Lowest energy at 5/2 flux quanta per cell in a square lattice with plane group p4

A spinless charge in the infinite plane has H = (−i∇ − A)² + V, with

V = −0.3 C₁ − 0.6 C₂ − 0.2 C₃ − 0.2 C₄
C₁ = cos x + cos y
C₂ = cos x cos y
C₃ = cos 2x + cos 2y
C₄ = cos(2x − y) + cos(x + 2y)

Lengths are in units of a/2π and energies of (2πħ/a)²/2m, for a square of side a. Reciprocal vectors G = (h, j) have integer entries, and |G|² = h² + j². The field B = curl A is uniform, and B times the cell's area is 2π × 5/2. Bound the bottom E₀ of the spectrum.

Bounds are rounded outwards (lower ones down, upper ones up) unless marked ≈, and the factors exp(−X/2) and √(1 − exp(−X)) below are rounded up. Percentages come from the printed numbers.

The cell's area is 4π², so B ≈ 0.3978874, and without V the Landau levels are (2n + 1)B. Term by term, V ≥ v = −(0.3×2 + 0.6×1 + 0.2×2 + 0.2×2) = −2. Hence E₀ ≥ B + v ≥ −1.603. By the diamagnetic inequality, E₀ is also at least its value with no field, which plane waves put above −0.281. To mix the two, let K = (−i∇ − A)² ≥ B and write H = 0.1K + (0.9K + V). The bracket is at least the bottom of −0.9∇² + V, which plane waves put above −0.324. So E₀ ≥ 0.1B − 0.324 ≥ −0.285, which gains nothing.

Let P project on the lowest Landau level. It turns a wave exp(iG·r) into exp(−X/2) times a unitary, with X = |G|²/2B. These are the waves of V and V²:

wave | G² | sum of coefficients' sizes ≤ | X | exp(−X/2) ≤
C₁ | 1 | 2 | 1.257 | 0.534
C₂ | 2 | 1 | 2.513 | 0.285
C₃ | 4 | 2 | 5.0265 | 0.082
C₄ | 5 | 2 | 6.28 | 0.044
C₅ = cos(2x + y) + cos(x − 2y) | 5 | 2 | 6.28 | 0.044
C₆ = cos 2x cos 2y | 8 | 1 | 10.1 | 0.007
C₇ = cos 3x + cos 3y | 9 | 2 | 11.3 | 0.004
C₈ = cos(3x + y) + cos(x − 3y) | 10 | 2 | 12.6 | 0.002
C₉ = cos(3x − y) + cos(x + 3y) | 10 | 2 | 12.6 | 0.002
C₁₀ = cos(3x + 2y) + cos(2x − 3y) | 13 | 2 | 16.3 | 0.001
C₁₁ = cos(3x − 2y) + cos(2x + 3y) | 13 | 2 | 16.3 | 0.001
C₁₂ = cos 4x + cos 4y | 16 | 2 | 20.1 | 0.001
C₁₃ = cos(4x − y) + cos(x + 4y) | 17 | 2 | 21.4 | 0.001
C₁₄ = cos(4x − 2y) + cos(2x + 4y) | 20 | 2 | 25.1 | 0.001

So ‖PVP‖ ≤ 0.6×0.534 + 0.6×0.285 + 0.4×0.082 + 0.4×0.044 = 0.5418. Each wave leaks out of the level with amplitude √(1 − exp(−X)), so the squared coupling to higher levels is at most (0.6×0.846 + 0.6×0.959 + 0.4×0.997 + 0.4×1)² ≤ 3.542. It's also at most ‖PV²P‖, and
V² = 0.26 + 0.34 C₁ + 0.54 C₂ + 0.195 C₃ + 0.15 C₄ + 0.25 C₅ + 0.29 C₆ + 0.12 C₇ + 0.1 C₈ + 0.12 C₉ + 0.04 C₁₀ + 0.06 C₁₁ + 0.02 C₁₂ + 0.04 C₁₃ + 0.02 C₁₄
makes that at most 0.26 + 0.68×0.534 + 0.54×0.285 + 0.39×0.082 + 0.3×0.044 + 0.5×0.044 + 0.29×0.007 + 0.24×0.004 + 0.2×0.002 + 0.24×0.002 + 0.08×0.001 + 0.12×0.001 + 0.04×0.001 + 0.08×0.001 + 0.04×0.001 ≤ 0.849. The two blocks of H are at least B − 0.5418 ≥ −0.1440 and 3B + v ≥ −0.8064. The 2×2 matrix with that diagonal and squared coupling 0.849 gives E₀ ≥ −1.455, which is no improvement. From above, the level's Gaussian state damps each wave by exp(−X). Centred at (0, 0)π, where C₁ ≈ 2.00, C₂ ≈ 1.00, C₃ ≈ 2.00 and C₄ ≈ 2.00, it gives E₀ ≤ 0.176.

The unitaries for (1, 0) and (0, 1) commute up to exp(±2πi × 2/5), so they reduce to 5×5 clock and shift matrices, times phases exp(iθ₁) and exp(iθ₂). Now let P keep N levels. At each θ, Ritz's method gives an upper bound. Any E < (2N + 1)B + v is a lower one if no eigenvalue falls below it on subtracting [PV²P − (PVP)²]/[(2N + 1)B + v − E] (Schur). The best state's energy is stationary in θ, so a grid of half-spacing δ misses it by at most ½Σ|V(G)|(|h| + |j|)²δ² ≈ 4.10δ², an allowance that the lower bounds include.

N | (2N + 1)B + v | E₀ ≥ | E₀ ≤ | width/(B − E₀) | allowance for θ | time
1 | −0.81 | −1.166 | 0.156 | 238% | 0.0050 | 0.2 s
2 | −0.01 | −0.699 | 0.012 | 128% | 0.0050 | 0.3 s
4 | 1.58 | −0.260 | −0.094 | 30% | 0.00056 | 3.0 s
8 | 4.76 | −0.165 | −0.149 | 2.9% | 0.00056 | 7.2 s
20 | 14.31 | −0.15901 | −0.15839 | 0.11% | 0.00056 | 19 s

So −0.15901 ≤ E₀ ≤ −0.15839, and the lattice lowers the energy by between 0.55627 and 0.55690. The table's percentages take B − E₀ as 0.55627. The lowest level's upper bound alone finds 43% of the proved 0.55627. At other fields:

flux quanta | B | E₀ | B − E₀
0 | 0 | [−0.281, −0.280] | [0.280, 0.281]
2 | 0.3183 | [−0.192, −0.191] | [0.509, 0.511]
5/2 | 0.3978874 | [−0.15901, −0.15839] | [0.55627, 0.55690]
6 | 0.9549 | [0.107, 0.108] | [0.846, 0.848]